Ground-state conditions on ⟨X⟩ for the transverse-field Ising ferromagnet on the hyperoctagon lattice, h = 0.8

Spins 1/2 with Pauli matrices X, Y, Z sit on the infinite hyperoctagon lattice (the cubic three-coordinated net (10,3)-a). Its 3D cell has four sites (A1 to A4), and A3(0,1,0) is A3 shifted by (0,1,0) cells. Each cell's six bonds are equivalent, with J = −1: A1–A2, A1–A3(0,1,0), A1–A4(0,0,−1), A2–A3, A2–A4, A3–A4(1,0,0).
H = Σ J ZᵢZⱼ − h Σ Xᵢ counts each bond once, with h = 0.8. Bound x, the mean of ⟨X⟩ over the sites, from both sides, for every periodic state that has the least energy per site, e.

Bounds and ranges are rounded outwards (lower ends down, upper ends up). Widths and percentages come from the printed numbers.

Let z be the mean of ⟨ZZ⟩ over the bonds and x that of ⟨X⟩ over the sites. Then e = −1.5 z − 0.8 x. A ground state is stationary, ⟨[H, O]⟩ = 0 for any local O. It is also stable, ⟨P†[H, P]⟩ ≥ 0, as no local operator P can lower its energy (Bratteli–Kishimoto–Robinson). Both conditions are linear in the state, so they survive averaging over symmetries.

Call A1 site 0 and its neighbours A2, A3(0,1,0), A4(0,0,−1) sites 1 to 3. Then
  [H, Z₀]/2i = 0.8 Y₀
  [H, Y₀]/2i = −0.8 Z₀ + X₀Z₁ + X₀Z₂ + X₀Z₃
For P = aZ₀ + ibY₀, stability reads a²(0.8 x) + 2ab(0.8) + b²(0.8 x + 3z) ≥ 0 for all real a and b. So x > 0 and, since |⟨ZZ⟩| ≤ 1, the determinant gives 0.8 x² + 3x ≥ 0.8. That alone proves x ≥ 0.250.
Stationarity of Y₀Z₁, with equivalent strings merged, is
  x + 0.8 ⟨Y₀Y₁⟩ − 0.8 z + 2⟨X₀Z₁Z₂⟩ = 0.

Any state bounds e from above. These repeat a unit along the given cell vectors, perhaps with commuting or disjoint gates on top, so that interval arithmetic can evaluate them on the infinite lattice.
optimized unit | repeated by | e ≤
four unentangled spins | (1,0,0) (0,1,0) (0,0,1) | −1.6066
four spins with 6 commuting gates exp(−iθSᶻSᶻ), one a bond, in local axes | (1,0,0) (0,1,0) (0,0,1) | −1.6076
one 16-site cluster | (1,2,2) (1,2,0) (1,0,0) | −1.6073
one 12-site cluster joined by three 4-site gates | (1,1,2) (1,0,0) (0,1,−1) | −1.6076

The matrix ⟨P†Q⟩ over any list of operators is positive semidefinite in every state. A ground state averaged over symmetries keeps its energy, so entries can be equated under translations and 24 point operations, and many vanish or coincide by spin symmetries and time reversal. Optimizing over the remaining entries, or moments, is a semidefinite program, whose dual certificate is verified in interval arithmetic. The list is centred on A1, with 1 included, and reach is the sum of an operator's sites' distances from the centre, in bonds. This positivity uses X, Y, Z to reach 5 (243); H's own bond strings to reach 5 (21); other Pauli strings on bonds to reach 3 (72); products of spins two steps apart to reach 2 (81). Stability uses X, Y, Z to reach 4 (138); bond strings to reach 1 (27). The equations come from those short products O of two listed operators whose commutator needs no new moment. Each row minimizes and maximizes x, and also e where no trial energy is assumed.
row | constraints | moments | equations | x | width, of the possible 2 | e | seconds for x
1 | positivity, and e at most the unentangled state's | 1145 | 0 | 0.241 to 0.306 | 3.3% | ≥ −1.6081 | 5
2 | positivity, and e at most the best trial state's | 1145 | 0 | 0.255 to 0.291 | 1.8% | ≥ −1.6081 | 5
3 | positivity and stationarity, with no trial state | 1145 | 41 | −0.749 to 0.749 | 75% | −1.6080 to 1.6080 | 4
4 | row 3, and stability for P on one site | 1145 | 41 | 0.266 to 0.749 | 24% | −1.6080 to −0.8396 | 5
5 | row 3, and stability for sums of one-site operators | 1208 | 68 | 0.267 to 0.715 | 22% | −1.6080 to −0.9295 | 6
6 | row 5, with bond strings in those sums | 1444 | 140 | 0.271 to 0.695 | 21% | −1.6080 to −1.0942 | 9
7 | row 6 without stationarity | 1444 | 0 | 0.271 to 0.721 | 23% | −1.6081 to −1.0621 | 7
8 | row 6, and e at most the best trial state's | 1444 | 140 | 0.271 to 0.275 | 0.20% | ≥ −1.6080 | 10
9 | row 8 with longer lists | 3563 | 411 | 0.271 to 0.274 | 0.15% | ≥ −1.6078 | 80

Row 9 takes H's own bond strings to reach 7 (45); other Pauli strings on bonds to reach 5 (168); three-spin products to reach 2 (81) for positivity and X, Y, Z to reach 5 (243); bond strings to reach 3 (81) for stability. The trial energy alone (row 2) leaves a window of 0.036, stability and stationarity alone (row 6) leave 0.424, and together (row 8) they leave 0.004. With no wavefunction at all, the conditions prove e ≤ −1.0942, which is weaker than even the unentangled state.

The rows' certificates aren't printed. Row 9 gives the best lower bound on e, and a trial state the best upper one. So −1.6078 ≤ e ≤ −1.6076. Quantum Monte Carlo on 864 sites at temperature 1/10 gives an uncertified −1.6075 ± 0.0003, which is 0.0001 above the upper bound, but within its error of it.
The result is 0.271 ≤ x ≤ 0.274, from row 9. The unentangled state has 0.267, which is ruled out, and the best trial state has 0.272. Row 8 also bounds other symmetry-averaged means:
mean | proved range
z | 0.925 to 0.927
ZZ on A1–A3 (2 steps apart) | 0.922 to 0.926
ZZ on A1–A3(−1,0,0) (3 steps apart) | 0.922 to 0.926
ZZ on A1–A1(0,1,0) (3 steps apart) | 0.922 to 0.926
ZZ on A1–A2(1,0,0) (4 steps apart) | 0.921 to 0.926
ZZ on A1–A1(1,1,0) (4 steps apart) | 0.921 to 0.926

At other fields, row 6 needs no trial state to give:
h | x | e | width of e's range, relative to its lower end
0.2 | 0.066 to 0.365 | −1.5067 to −0.5325 | 65%
0.4 | 0.133 to 0.549 | −1.5268 to −0.7088 | 54%
0.6 | 0.202 to 0.636 | −1.5604 to −0.9037 | 42%
1 | 0.343 to 0.742 | −1.6699 to −1.2790 | 23%
1.2 | 0.417 to 0.783 | −1.7466 to −1.4608 | 16%
1.6 | 0.576 to 0.851 | −1.9479 to −1.8223 | 6.4%